Frustrating spins 1/2 and 3/2 on a 7-site fragment of the face-centred cubic lattice

Sites 1, 2, 3 have spin s = 1/2; sites 4, 5, 6, 7 have spin s = 3/2. H = Σ J Sᵢ·Sⱼ over 10 bonds:
J = 3 on 1–5, 2–5, 2–6, 3–6
J = 2 on 4–5, 4–6, 5–7, 6–7
J = x on 2–4, 2–7
As x rises from 0, bound the first point x* at which the ground state's total spin changes.

Bounds are rounded outwards (lower ones down, upper ones up), and the intercepts and slopes of the states' lines are rounded up. Percentages come from the printed bounds.

Write H = A + xB. For x ≤ 0, Lieb–Mattis applies to the sublattices {1,2,3,4,7} and {5,6}, of spins 3×1/2 + 2×3/2 = 9/2 and 2×3/2 = 3, so S = 3/2. Let E be the lowest energy with S = 3/2, and F that of the other 7 sectors. Certified diagonalization (<0.1 s) gives, at x = 0:
S | multiplets | energy ≥ | slope ⟨B⟩ ≤
1/2 | 46 | −29.466 | 1.492
3/2 | 74 | −33.671 | 1.488
5/2 | 78 | −28.656 | 1.468
7/2 | 62 | −21.650 | 1.440
9/2 | 38 | −12.649 | 1.404
The 3 sectors left out have energy ≥ −1.623.

Split B into solvable pieces, with S(…) summing spins:
  S₂·S(4,7) ≥ −(1/2)×(3 + 1) = −2
So B ≥ −2. By Weyl, F ≥ −29.466 − 2x while E's state at x = 0 gives E ≤ −33.67 + 1.488x, so x* ≥ 4.204/3.488 ≥ 1.20.

E and F are concave, so they lie above their chords and below their states' lines ⟨A⟩ + x⟨B⟩. The spin holds while one of E's lines is under F's chords, and has changed once one of F's lines is under E's chords. A coarse scan first finds the spin changed at x = 3, so start there.
x = 3: E ≥ −29.432 with line −32.285 + 0.952x, and F ≥ −30.572 (S = 1/2) with line −24.659 − 1.97x.
  −33.67 + 1.488x minus F's chord is −4.204 at 0 and 1.366 at 3, so x* ≥ 3×4.204/5.57 ≥ 2.26.
  −24.659 − 1.97x minus E's chord is 9.012 at 0 and −1.137 at 3, so x* ≤ 3×9.012/10.149 ≤ 2.67.
x = 2.5: E ≥ −30.032 with line −33.386 + 1.343x, and F ≥ −29.592 (S = 1/2) with line −24.725 − 1.946x.
  [0, 2.5] is safe: at worst, at 2.5, −30.028 < −29.592.
  −33.386 + 1.343x minus F's chord is −0.4365 at 2.5 and 1.215 at 3, so x* ≥ 2.5 + 0.5×0.4365/1.6515 ≥ 2.6321.
  −24.725 − 1.946x minus E's chord is 0.442 at 2.5 and −1.131 at 3, so x* ≤ 2.5 + 0.5×0.442/1.573 ≤ 2.6405.
x = 2.645: E ≥ −29.8405 with line −33.2413 + 1.2858x, and F ≥ −29.8743 (S = 1/2) with line −24.7012 − 1.9557x.
  −33.2413 + 1.2858x minus F's chord is −0.4348 at 2.5 and 0.033941 at 2.645, so x* ≥ 2.5 + 0.145×0.4348/0.468741 ≥ 2.6345.
  −24.7012 − 1.9557x minus E's chord is 0.44155 at 2.5 and −0.0335265 at 2.645, so x* ≤ 2.5 + 0.145×0.44155/0.4750765 ≤ 2.6348.

So 2.6345 ≤ x* ≤ 2.6348. The width is 0.011% of the lower end, and Weyl's bound reached 46% of that end. To first order in x, S = 9/2 would cross at (−12.649 + 33.671)/(1.488 − 1.404) ≈ 250. Classical spins start to cant near 2.40. Further diagonalization finds a ground state with S = 1/2 at x = 2.65, 3, 4, 6, 10 and 20.